Confining the equilibrium size of ¹A₁ in two electrons on charges 1, 1/2, 1/2, 1/2 and 1/2 (centred tetrahedron)

Two electrons move in the continuum around fixed point charges: X(2), X(3), X(4) and X(5) form a regular tetrahedron, at a distance R from X(1) at its centre. In atomic units Ĥ = h₁ + h₂ + 1/r₁₂ + C/R, with h = −∇²/2 − 1/r_X(1) − (1/2)/r_X(2) − (1/2)/r_X(3) − (1/2)/r_X(4) − (1/2)/r_X(5). Here C/R is the centres' exact repulsion, so C is 4·(1/2)/1 + 6·(1/4)/1.633 ≈ 2.919. The point group is Td, with X(1) at (0, 0, 0)R and X(2) at (0.58, 0.58, 0.58)R and the others placed by symmetry. E(R) is the lowest level in ¹A₁ (totally symmetric). Where is its minimum, with the shape held fixed?

Bounds are rounded outwards (lower ones down, upper ones up), C is rounded down in the bound for small R, and each chord's constant term comes from its rounded slope. Gaps and percentages come from the printed numbers, and the gaps are rounded up.

At each size, h is replaced by certified lower bounds on its levels, and 1/r₁₂ by the smaller (Q r₁₂ Q)⁻¹ on a set Q of orbital pairs. That is Bazley's lower bound on E, and it also gives a ρ below the next level. A normalized ψ of K correlated Gaussians gives the upper bound λ, with residual r = (Ĥ − λ)ψ. For a shift c that makes Ĥ + c positive, (Ĥ − E)(Ĥ − ρ)/(Ĥ + c) ≥ 0. This weighted form of Temple's inequality puts E within the gap μ(ρ + c)/(ρ − λ) of λ, for a certified μ ≥ ⟨r|(Ĥ + c)⁻¹|r⟩, rounded up far enough to cover the rounding of λ. An uncertified scan with a small basis locates the well and guides the choice of sizes. At R = 2, where ρ = −0.342 and c = 3.241:

K | λ | weighted gap
8 | −0.8815 | 0.00470·2.899/0.5395 ≤ 0.0253
16 | −0.88314 | 0.000668·2.899/0.54114 ≤ 0.00358
32 | −0.883380 | 6.55×10⁻⁵·2.899/0.541380 ≤ 0.000351
64 | −0.8834037 | 5.44×10⁻⁶·2.899/0.5414037 ≤ 0.0000292

The well's lowest upper bound is U = −0.8834037, at R = 2. Other sizes, each with its own c, can do with fewer Gaussians where they lie well above that:

R | Bazley | ρ | K | λ | weighted gap | best lower bound L | seconds
0.5 | 0.9364 | 2.385 | 8 | 0.9821 | 0.00556·6.348/1.4029 ≤ 0.0252 | 0.9569 | 6.8
1.2 | −0.7772 | 0.086 | 16 | −0.74706 | 0.000646·3.554/0.83306 ≤ 0.00276 | −0.74982 | 10
1.75 | −0.9082 | −0.264 | 32 | −0.876516 | 6.60×10⁻⁵·2.969/0.612516 ≤ 0.000320 | −0.876836 | 20
1.925 | −0.8995 | −0.319 | 64 | −0.8829151 | 5.00×10⁻⁶·2.865/0.5639151 ≤ 0.0000255 | −0.8829406 | 68
1.972 | −0.8995 | −0.334 | 64 | −0.8833489 | 6.12×10⁻⁶·2.887/0.5493489 ≤ 0.0000322 | −0.8833811 | 64
2 | −0.8995 | −0.342 | 64 | −0.8834037 | 5.44×10⁻⁶·2.899/0.5414037 ≤ 0.0000292 | −0.8834329 | 62
2.022 | −0.8993 | −0.349 | 64 | −0.8833484 | 5.54×10⁻⁶·2.908/0.5343484 ≤ 0.0000302 | −0.8833786 | 61
2.07 | −0.8986 | −0.363 | 64 | −0.8829533 | 6.20×10⁻⁶·2.928/0.5199533 ≤ 0.0000350 | −0.8829883 | 55
2.25 | −0.8948 | −0.407 | 32 | −0.878750 | 6.82×10⁻⁵·2.736/0.471750 ≤ 0.000396 | −0.879146 | 19
2.9 | −0.8609 | −0.504 | 32 | −0.846556 | 8.13×10⁻⁵·2.61/0.342556 ≤ 0.000620 | −0.847176 | 19
5.5 | −0.7406 | −0.599 | 8 | −0.7226 | 0.00477·2.711/0.1236 ≤ 0.1047 | −0.7406 | 7.3
12 | −0.6735 | −0.674 | 32 | −0.627 | no bound | −0.6735 | 14

Scaling lengths by R turns R²Ĥ into a kinetic energy plus R times a fixed potential, so R²E is concave and lies above its chords. Between sizes a and b, R²(E − U) is therefore at least its own chord less |U|(R − a)(b − R). Give each size with L > U the reach w = R√((L − U)/|U|), rounded down. By Cauchy–Schwarz, E stays above U between two sizes whose reaches add up to more than the step between them:

R | L − U | w | w + next w, against the step
0.5 | 1.8403037 | 0.721 | 1.187 > 0.7
1.2 | 0.1335837 | 0.466 | 0.616 > 0.55
1.75 | 0.0065677 | 0.15 | 0.194 > 0.175
1.925 | 0.0004631 | 0.044 | 0.05397 > 0.047
1.972 | 0.0000226 | 0.00997 | —
2 | −0.0000292 | no reach | —
2.022 | 0.0000251 | 0.0107 | 0.0555 > 0.048
2.07 | 0.0004154 | 0.0448 | 0.2008 > 0.18
2.25 | 0.0042577 | 0.156 | 0.743 > 0.65
2.9 | 0.0362277 | 0.587 | 2.797 > 2.6
5.5 | 0.1428037 | 2.21 | 8.05 > 6.5
12 | 0.2099037 | 5.84 | —

For small R, uniting the centres and dropping the electrons' repulsion (1s², charge 3) gives E ≥ −9 + 2.9185/R, which is at least 0.72 up to R = 0.3. Its reach there is 0.404, and 1.125 > 0.2 joins it to R = 0.5. Over R ≤ 12, then, E is lowest between R = 1.972 and 2.022 (±1.3%), which proves a local minimum. The chords there, rounded down to R²E ≥ 3.4986479 − 3.5161898R and 3.5524206 − 3.5430761R, keep E above −0.883455 and −0.883440, so that minimum is in [−0.883455, −0.8834037]. Reaching R = 12 from there costs at least 0.2099037. The minimum is between 0.2584037 and 0.258455 below separated centres with one 1s electron on a charge 1 and one 1s electron on a charge 1/2 (−1/2 − 1/8 = −0.625), a depth known to ±0.0099%. Other ways of breaking up, or of changing shape, may lie lower. Bazley's bounds alone first exceed U at R = 1.2 and 2.9, going outwards.